Exactly solvable pieces for the spin-2 Heisenberg model on a 3/8-depleted triangular lattice, J = (1, 1, 2/3)

Spins 2 sit on an infinite triangular lattice with 3/8 of its sites removed. Its 2D cell has five sites (A1, A2, B1, B2, C), and B2(−1,0) is B2 shifted by (−1,0) cells. Each cell's seven bonds form three symmetry classes:
class 1, J₁ = 1: A1–B2, A1–B2(−1,0), A2–B1, A2–B1(−1,0) (making chains)
class 2, J₂ = 1: A1–C, A2–C (making three-site paths)
class 3, J₃ = 2/3: B1–B2(0,−1) (making dimers)
H = Σ J Sᵢ·Sⱼ counts each bond once, with ħ = 1. Bound the ground-state energy per site, e.

Decimal bounds are rounded outwards (lower ones down, upper ones up). Gaps and percentages come from the printed numbers.

Let cₖ be the mean of ⟨S·S⟩ over class k. The classes have 4/5, 2/5 and 1/5 bonds per site, so e = (4/5)c₁ + (2/5)c₂ + (2/15)c₃. An operator inequality on a small piece, averaged over its symmetry copies, constrains c₁, c₂ and c₃ in any state. Minimizing e under such constraints gives a lower bound. A piece's sites are numbered as listed, and a sum of spins shares its letter with its quantum number.

Single bonds allow −6 ≤ c₁, c₂, c₃ ≤ 4, so e ≥ −8, with the optimum c = (−6, −6, −6).

Stars.
(a) On the two-arm star {C, A1, A2}, K = S₂+S₃ and T = S₁+K give S₁·K = (1/2)T(T+1) − (1/2)K(K+1) − 3, with minimum −10 at (K, T) = (4, 2) (next −8 at (3, 1), then −7 at (4, 3)). Its two bonds of class 2 give 2c₂ ≥ −10, which the last optimum's −12 violates.
(b) On the three-arm star {A1, B2, C, B2(−1,0)}, K = S₂+S₃+S₄ and T = S₁+K give S₁·K = (1/2)T(T+1) − (1/2)K(K+1) − 3, with minimum −14 at (K, T) = (6, 4) (next −12 at (5, 3), then −10 at (4, 2)). Its bonds 1–2, 1–4 (class 1) and 1–3 (class 2) give 2c₁ + c₂ ≥ −14, which the last optimum's −18 violates.
(c) The three-arm star {B1, A2, A2(1,0), B2(0,−1)} has the levels of (b). Its bonds 1–2, 1–3 (class 1) and 1–4 (class 3) give 2c₁ + c₃ ≥ −14, which the last optimum's −18 violates.
By (a), (b) and (c), e = (1/15)(2c₂) + (4/15)(2c₁ + c₂) + (2/15)(2c₁ + c₃) ≥ −2/3 − 56/15 − 28/15 = −94/15, now at c = (−9/2, −5, −5).

Trial states give upper bounds.
Put B1, B2 and C down and A1 and A2 up, reversing with each step along the second axis. Then 4 of 4, 2 of 2 and 1 of 1 bonds are antiparallel, so c = (−4, −4, −4) and e ≤ −16/3 < −5.3333.
On each antiparallel bond, with i up and j down, now apply exp(−2iθ SˣᵢSʸⱼ), and write s = sin θ, u = cos θ. These gates commute, and a partner of spin S shortens a site's mean spin by u^(2S). Summing 2S over a site's partners gives m = 12 (A1, A2, B1, B2) and 8 (C). With g = uᵐ⁻¹, a gated bond's ⟨S·S⟩ is multiplied by gᵢgⱼ + s(gᵢ + gⱼ):
  c₁ = −4u²² − 8su¹¹
  c₂ = −4u¹⁸ − 4su⁷ − 4su¹¹
  c₃ = −4u²² − 8su¹¹
At s = 0.09, c ≈ (−4.3462, −4.4118, −4.3462) and e ≤ −5.8211.

Each row keeps the pieces above it, except in the last column. Gaps run from the exact fractions above to the −5.8211 of the gated state, relative to its magnitude.
pieces added | inequalities kept for these pieces (the strongest for each left side) | e ≥ | gap | e ≥ from these and single bonds
single bonds | 6 | −8.0000 | 37% | −8.0000
stars | 6 | −6.2667 | 7.7% | −6.2667
Of the inequalities kept in all rows together, three aren't printed above, as no bound in the table needs them.

So −6.2667 ≤ e ≤ −5.8211. The gated state leaves slack 1.1764 in (a), 0.8958 in (b) and 0.9614 in (c). Multiplied by 1/15, 4/15 and 2/15, that is 17.6%, 53.6% and 28.8% of the gap of 0.4456. With e ≤ −5.8211, the inequalities above force c₁ ≤ −3.776; −5.000 ≤ c₂ ≤ −1.886; c₃ ≤ −1.658.

Varying J₂ alone also uses:
  2c₁ ≥ −10, from equal weights on the two-arm star {A1, B2, B2(−1,0)}
The bound is then a broken line:
J₂ | optimal c | e ≥
0 to 2/3 | (−5, −4, −4) | −68/15 − (8/5)J₂
2/3 to 2 | (−9/2, −5, −5) | −64/15 − 2J₂